Zero-energy scattering off a soft barrier

(a) In three dimensions H = −∇² + V (ħ²/2m = 1), with V = 100 − 100r for r < 1 and V = 0 beyond. The regular zero-energy solution with ℓ = 1 has the radial part r(1 − a/r³) outside. Enclose a.
(b) The regular zero-energy solution with ℓ = 2 has the radial part r²(1 − a/r⁵) outside. The rest is as in (a).

Bounds are rounded outwards (lower ones down, upper ones up). Gaps and percentages come from the rounded numbers as printed.

(a) Write that part as rf. Then f + Kf = 1, where K takes each rⁿ in Vf to ((n + 5)/3 − rⁿ⁺²)/((n + 2)(n + 5)). K is positive for the product (f, g) = (1/3)∫Vfg r⁴dr, and a = (1, (1 + K)⁻¹1). The Born terms are mₖ = (1, Kᵏ1).

m₀ = (1, 1) = 20/3 − 50/9 = 10/9. As K ≥ 0, a ≤ 10/9 < 1.112.

K1 = 50/9 − 10r² + 50r³/9, so m₁ = (1, K1) = 1000/27 − 2500/81 − 1000/21 + 1750/27 − 5000/243 = 4750/1701. Schwinger's a ≥ 2(1, g) − (g, (1 + K)g) with constant g gives a ≥ m₀²/(m₀ + m₁) = (10/9)²/(6640/1701) = 105/332 > 0.316.

m₂ = (K1, K1) = 50000/243 − 125000/729 − 100000/189 + 175000/243 + 310000/2187 − 19000/27 + 1150000/2673 − 62500/729 = 1329500/168399. The same step on m₀ − a = (1, K(1 + K)⁻¹1) gives a ≤ m₀ − m₁²/(m₁ + m₂) = 10/9 − (4750/1701)²/(1799750/168399) < 0.382.

So 0.316 ≤ a ≤ 0.382, a gap of 18% of a itself. Numerically (uncertified) a ≈ 0.3571. On the same scale the lower bound misses it by 12%, and the upper bounds 1.112 and 0.382 by 211% and 7.0%. The partial sums of the Born series Σ(−1)ᵏmₖ are 1.11, −1.68 and 6.21, and it diverges, since its terms have begun to grow.

(b) Write that part as r²f. Then f + Kf = 1, where K takes each rⁿ in Vf to ((n + 7)/5 − rⁿ⁺²)/((n + 2)(n + 7)). K is positive for the product (f, g) = (1/5)∫Vfg r⁶dr, and a = (1, (1 + K)⁻¹1).

m₀ = (1, 1) = 20/7 − 5/2 = 5/14. As K ≥ 0, a ≤ 5/14 < 0.3572.

K1 = 10/3 − 50r²/7 + 25r³/6, so m₁ = (1, K1) = 200/21 − 25/3 − 1000/63 + 475/21 − 250/33 = 250/693. Schwinger's a ≥ 2(1, g) − (g, (1 + K)g) with constant g gives a ≥ m₀²/(m₀ + m₁) = (5/14)²/(995/1386) = 495/2786 > 0.1776.

m₂ = (K1, K1) = 2000/63 − 250/9 − 20000/189 + 9500/63 + 205000/4851 − 81250/441 + 96875/819 − 3125/126 = 167875/378378. The same step on m₀ − a = (1, K(1 + K)⁻¹1) gives a ≤ m₀ − m₁²/(m₁ + m₂) = 5/14 − (250/693)²/(304375/378378) < 0.1954.

So 0.1776 ≤ a ≤ 0.1954, a gap of 9.3% of a itself. Numerically (uncertified) a ≈ 0.19073. On the same scale the lower bound misses it by 6.9%, and the upper bounds 0.3572 and 0.1954 by 87% and 2.4%. The partial sums of the Born series Σ(−1)ᵏmₖ are 0.357, −0.00361 and 0.440, and it diverges, since its terms have begun to grow.